Two equal rooms joined by one door

The hard box 0 < x < 14, 0 < y < 4 has a thin hard wall at x = 7, open for 0 < y < 2. Bound the lowest levels of the continuum −∇².

Bounds, including those on the lowest level's shift, are rounded outwards (lower ones down, upper ones up). Gaps and the shift come from the printed numbers.

Without the wall, the first levels are 53π²/784 = 0.6672 and 65π²/784 = 0.81827. With the door shut, the first is 65π²/784 = 0.81827. At energy E, the mode sin qy with q = mπ/4 has κ = √(q² − E), and with unit value at the wall and zero at both ends, its slope drops there by D = 2κ coth 7κ.

Weinstein's method lowers the levels by relaxing ψ = 0 on the wall to the single condition ∫gψ dy = 0. Take g = 4 on (2, 2.25) and 1 on (2.25, 4), so that G = ∫g sin qy dy = [4 cos(2q) − 3 cos(9q/4) − cos(4q)]/q. At E = 0.789:

m | κ | D | G | G²/D ≤
1 | 0.41491i | −3.432 | 2.0184 | −1.187
2 | 1.2955 | 2.591 | −1.4186 | 0.777
3 | 2.1824 | 4.365 | −0.283 | 0.019
4 | 3.0134 | 6.027 | 0.2797 | 0.013
5 | 3.825 | 7.650 | 0.890 | 0.104
6 | 4.628 | 9.256 | −0.817 | 0.073
7 | 5.426 | 10.85 | −0.353 | 0.012
8 | 6.220 | 12.44 | 0.477 | 0.019
9 | 7.013 | 14.03 | 0.558 | 0.023
10 | 7.804 | 15.61 | −0.783 | 0.040

The later terms add at most 0.083, for a total of at most −0.024. A negative total means that the constraint removes the one level below E, so λ₁ ≥ 0.789. From above, let ψ solve −∇²ψ = Eψ in each room. Across the door it is piecewise linear, with 0 at the ends and 1 at 1 and 1 at 1.5. Its transform is F = [sin(q) + 2 sin(3q/2) − 2 sin(2q)]/q². At E = 0.797:

m | κ | D | F | F²D ≤
1 | 0.4244405i | −4.9302 | 0.8995 | −3.989
2 | 1.2924 | 2.585 | 0.9784 | 2.475
3 | 2.1805 | 4.361 | 0.3498 | 0.534
4 | 3.012 | 6.024 | −0.2026 | 0.248
5 | 3.824 | 7.648 | −0.225 | 0.388
6 | 4.627 | 9.254 | 0.019 | 0.004
7 | 5.425 | 10.85 | 0.104 | 0.118
9 | 7.012 | 14.02 | −0.063 | 0.056
10 | 7.803 | 15.61 | −0.007 | 0.001
11 | 8.593 | 17.19 | 0.047 | 0.038

The modes that the table skips have F = 0. The later terms add at most 0.060, for a total of at most −0.067. This has the sign of ∫|∇ψ|² − Eψ², so λ₁ ≤ 0.797. With several functions of each kind the sums become matrices, whose negative eigenvalues count the levels. The first row below starts afresh, with a constant g on each piece of wall and a single hat function in each door, and later rows subdivide these, most finely near the wall's tips. Levels that the first row already fixes to within 0.05% are left out.

functions g, ψ | λ₁ | λ₃ | λ₅ | λ₁'s gap/shift | time
1, 1 | 0.777 to 0.802 | 1.257 to 1.348 | 2.03 to 2.21 | 100% | 0.1 s
4, 3 | 0.7916 to 0.7949 | 1.309 to 1.322 | 2.129 to 2.156 | 13% | 0.1 s
7, 6 | 0.79283 to 0.79364 | 1.313 to 1.317 | 2.137 to 2.144 | 3.2% | 0.1 s
14, 13 | 0.793184 to 0.793259 | 1.315 to 1.316 | 2.140 to 2.141 | 0.30% | 0.2 s

The shift of λ₁ from the shut room is 0.02501 to 0.02509, and the table divides by the first. This shift is also the splitting from the lowest odd state, since that ignores the door.